Kerr modes with hopping on an open chain of four sites

The a are boson annihilation operators, with no limit on the numbers n = a†a. Enclose the lowest eigenvalue E₀ of
  (a) H = 2a₁†a₁ − 2a₂†a₂ − 2a₃†a₃ + 2a₄†a₄ + a₁†²a₁² + a₂†²a₂² + a₃†²a₃² + a₄†²a₄² − (8a₁ + 4a₂ + 4a₃ + 8a₄ + 2a₂†a₁ + 2a₃†a₂ + 2a₄†a₃ + h.c.)
  (b) H = 6a₁†a₁ + 6a₂†a₂ + 6a₃†a₃ + 6a₄†a₄ + 2a₁†²a₁² + a₂†²a₂² + a₃†²a₃² + 2a₄†²a₄² − (8a₁ + 4a₂ + 4a₃ + 8a₄ + 4a₂†a₁ + 2a₃†a₂ + 4a₄†a₃ + h.c.)
  (c) H = −8a₁†a₁ − 8a₄†a₄ + 3a₁†²a₁² + a₂†²a₂² + a₃†²a₃² + 3a₄†²a₄² − (12a₁ + 12a₂ + 12a₃ + 12a₄ + a₂†a₁ + 6a₃†a₂ + a₄†a₃ + h.c.)
  (d) H = −4a₁†a₁ + 4a₂†a₂ + 4a₃†a₃ − 4a₄†a₄ + 2a₁†²a₁² + 3a₂†²a₂² + 3a₃†²a₃² + 2a₄†²a₄² − (12a₁ + 12a₂ + 12a₃ + 12a₄ + 3a₂†a₁ + a₃†a₂ + 3a₄†a₃ + h.c.)

Bounds are rounded outwards (lower ones down, upper ones up). Percentages come from the rounded numbers as printed.

(a) With |A|² = A†A, put each term that changes the n's into a square:
  2|a₁ − a₂|² = 2a₁†a₁ + 2a₂†a₂ − (2a₂†a₁ + h.c.)
  2|a₂ − a₃|² = 2a₂†a₂ + 2a₃†a₃ − (2a₃†a₂ + h.c.)
  2|a₃ − a₄|² = 2a₃†a₃ + 2a₄†a₄ − (2a₄†a₃ + h.c.)
  (8/15)|−5 + 3a₁|² = 40/3 + (24/5)a₁†a₁ − (8a₁ + h.c.)
  2|−2 + a₂|² = 8 + 2a₂†a₂ − (4a₂ + h.c.)
  2|−2 + a₃|² = 8 + 2a₃†a₃ − (4a₃ + h.c.)
  (8/15)|−5 + 3a₄|² = 40/3 + (24/5)a₄†a₄ − (8a₄ + h.c.)
Since a†²a² = n(n − 1), what is left is −128/3 and a function of each whole number n:
  n₁(n₁ − 1) − (24/5)n₁ ≥ −42/5, at n₁ = 3
  n₂(n₂ − 1) − 8n₂ ≥ −20, at n₂ = 4
  n₃(n₃ − 1) − 8n₃ ≥ −20, at n₃ = 4
  n₄(n₄ − 1) − (24/5)n₄ ≥ −42/5, at n₄ = 3
The squares are nonnegative, so adding all this gives E₀ ≥ −1492/15 ≥ −99.4667.

For an upper bound, take coherent states with α = (1.5, 2, 2, 1.5), which replace each a and a† by its α. Then ⟨H⟩ = 2·2.25 − 2·4 − 2·4 + 2·2.25 + 5.0625 + 16 + 16 + 5.0625 − 16·1.5 − 8·2 − 8·2 − 16·1.5 − 4·3 − 4·4 − 4·3 = −84.875.

Hence −99.4667 ≤ E₀ ≤ −84.875, a gap of 17% of the trial energy's depth below the vacuum (at 0).

(b) Take
  4|a₁ − a₂|² = 4a₁†a₁ + 4a₂†a₂ − (4a₂†a₁ + h.c.)
  2|a₂ − a₃|² = 2a₂†a₂ + 2a₃†a₃ − (2a₃†a₂ + h.c.)
  4|a₃ − a₄|² = 4a₃†a₃ + 4a₄†a₄ − (4a₄†a₃ + h.c.)
  (2/3)|−4 + 3a₁|² = 32/3 + 6a₁†a₁ − (8a₁ + h.c.)
  (2/3)|−3 + 2a₂|² = 6 + (8/3)a₂†a₂ − (4a₂ + h.c.)
  (2/3)|−3 + 2a₃|² = 6 + (8/3)a₃†a₃ − (4a₃ + h.c.)
  (2/3)|−4 + 3a₄|² = 32/3 + 6a₄†a₄ − (8a₄ + h.c.)
What is left is −100/3 and
  2n₁(n₁ − 1) − 4n₁ ≥ −4, at n₁ = 1
  n₂(n₂ − 1) − (8/3)n₂ ≥ −10/3, at n₂ = 2
  n₃(n₃ − 1) − (8/3)n₃ ≥ −10/3, at n₃ = 2
  2n₄(n₄ − 1) − 4n₄ ≥ −4, at n₄ = 1
So E₀ ≥ −48.

For an upper bound, take coherent states with α = (1.2, 1.2, 1.2, 1.2). Then ⟨H⟩ = 6·1.44 + 6·1.44 + 6·1.44 + 6·1.44 + 2·2.0736 + 2.0736 + 2.0736 + 2·2.0736 − 16·1.2 − 8·1.2 − 8·1.2 − 16·1.2 − 8·1.44 − 4·1.44 − 8·1.44 = −39.3984.

Hence −48 ≤ E₀ ≤ −39.3984, a gap of 22% of the trial energy's depth below the vacuum (at 0).

(c) Take
  (1/6)|3a₁ − 2a₂|² = (3/2)a₁†a₁ + (2/3)a₂†a₂ − (a₂†a₁ + h.c.)
  6|a₂ − a₃|² = 6a₂†a₂ + 6a₃†a₃ − (6a₃†a₂ + h.c.)
  (1/6)|2a₃ − 3a₄|² = (2/3)a₃†a₃ + (3/2)a₄†a₄ − (a₄†a₃ + h.c.)
  6|−2 + a₁|² = 24 + 6a₁†a₁ − (12a₁ + h.c.)
  (6/5)|−5 + 2a₂|² = 30 + (24/5)a₂†a₂ − (12a₂ + h.c.)
  (6/5)|−5 + 2a₃|² = 30 + (24/5)a₃†a₃ − (12a₃ + h.c.)
  6|−2 + a₄|² = 24 + 6a₄†a₄ − (12a₄ + h.c.)
What is left is −108 and
  3n₁(n₁ − 1) − (31/2)n₁ ≥ −57/2, at n₁ = 3
  n₂(n₂ − 1) − (172/15)n₂ ≥ −194/5, at n₂ = 6
  n₃(n₃ − 1) − (172/15)n₃ ≥ −194/5, at n₃ = 6
  3n₄(n₄ − 1) − (31/2)n₄ ≥ −57/2, at n₄ = 3
So E₀ ≥ −1213/5 = −242.6.

For an upper bound, take coherent states with α = (1.5, 2.5, 2.5, 1.5). Then ⟨H⟩ = −8·2.25 − 8·2.25 + 3·5.0625 + 39.0625 + 39.0625 + 3·5.0625 − 24·1.5 − 24·2.5 − 24·2.5 − 24·1.5 − 2·3.75 − 12·6.25 − 2·3.75 = −209.5.

Hence −242.6 ≤ E₀ ≤ −209.5, a gap of 16% of the trial energy's depth below the vacuum (at 0).

(d) Take
  (1/2)|2a₁ − 3a₂|² = 2a₁†a₁ + (9/2)a₂†a₂ − (3a₂†a₁ + h.c.)
  |a₂ − a₃|² = a₂†a₂ + a₃†a₃ − (a₃†a₂ + h.c.)
  (1/2)|3a₃ − 2a₄|² = (9/2)a₃†a₃ + 2a₄†a₄ − (3a₄†a₃ + h.c.)
  6|−2 + a₁|² = 24 + 6a₁†a₁ − (12a₁ + h.c.)
  2|−3 + 2a₂|² = 18 + 8a₂†a₂ − (12a₂ + h.c.)
  2|−3 + 2a₃|² = 18 + 8a₃†a₃ − (12a₃ + h.c.)
  6|−2 + a₄|² = 24 + 6a₄†a₄ − (12a₄ + h.c.)
What is left is −84 and
  2n₁(n₁ − 1) − 12n₁ ≥ −24, at n₁ = 3
  3n₂(n₂ − 1) − (19/2)n₂ ≥ −13, at n₂ = 2
  3n₃(n₃ − 1) − (19/2)n₃ ≥ −13, at n₃ = 2
  2n₄(n₄ − 1) − 12n₄ ≥ −24, at n₄ = 3
So E₀ ≥ −158.

For an upper bound, take coherent states with α = (1.8, 1.4, 1.4, 1.8). Then ⟨H⟩ = −4·3.24 + 4·1.96 + 4·1.96 − 4·3.24 + 2·10.4976 + 3·3.8416 + 3·3.8416 + 2·10.4976 − 24·1.8 − 24·1.4 − 24·1.4 − 24·1.8 − 6·2.52 − 2·1.96 − 6·2.52 = −132.96.

Hence −158 ≤ E₀ ≤ −132.96, a gap of 19% of the trial energy's depth below the vacuum (at 0).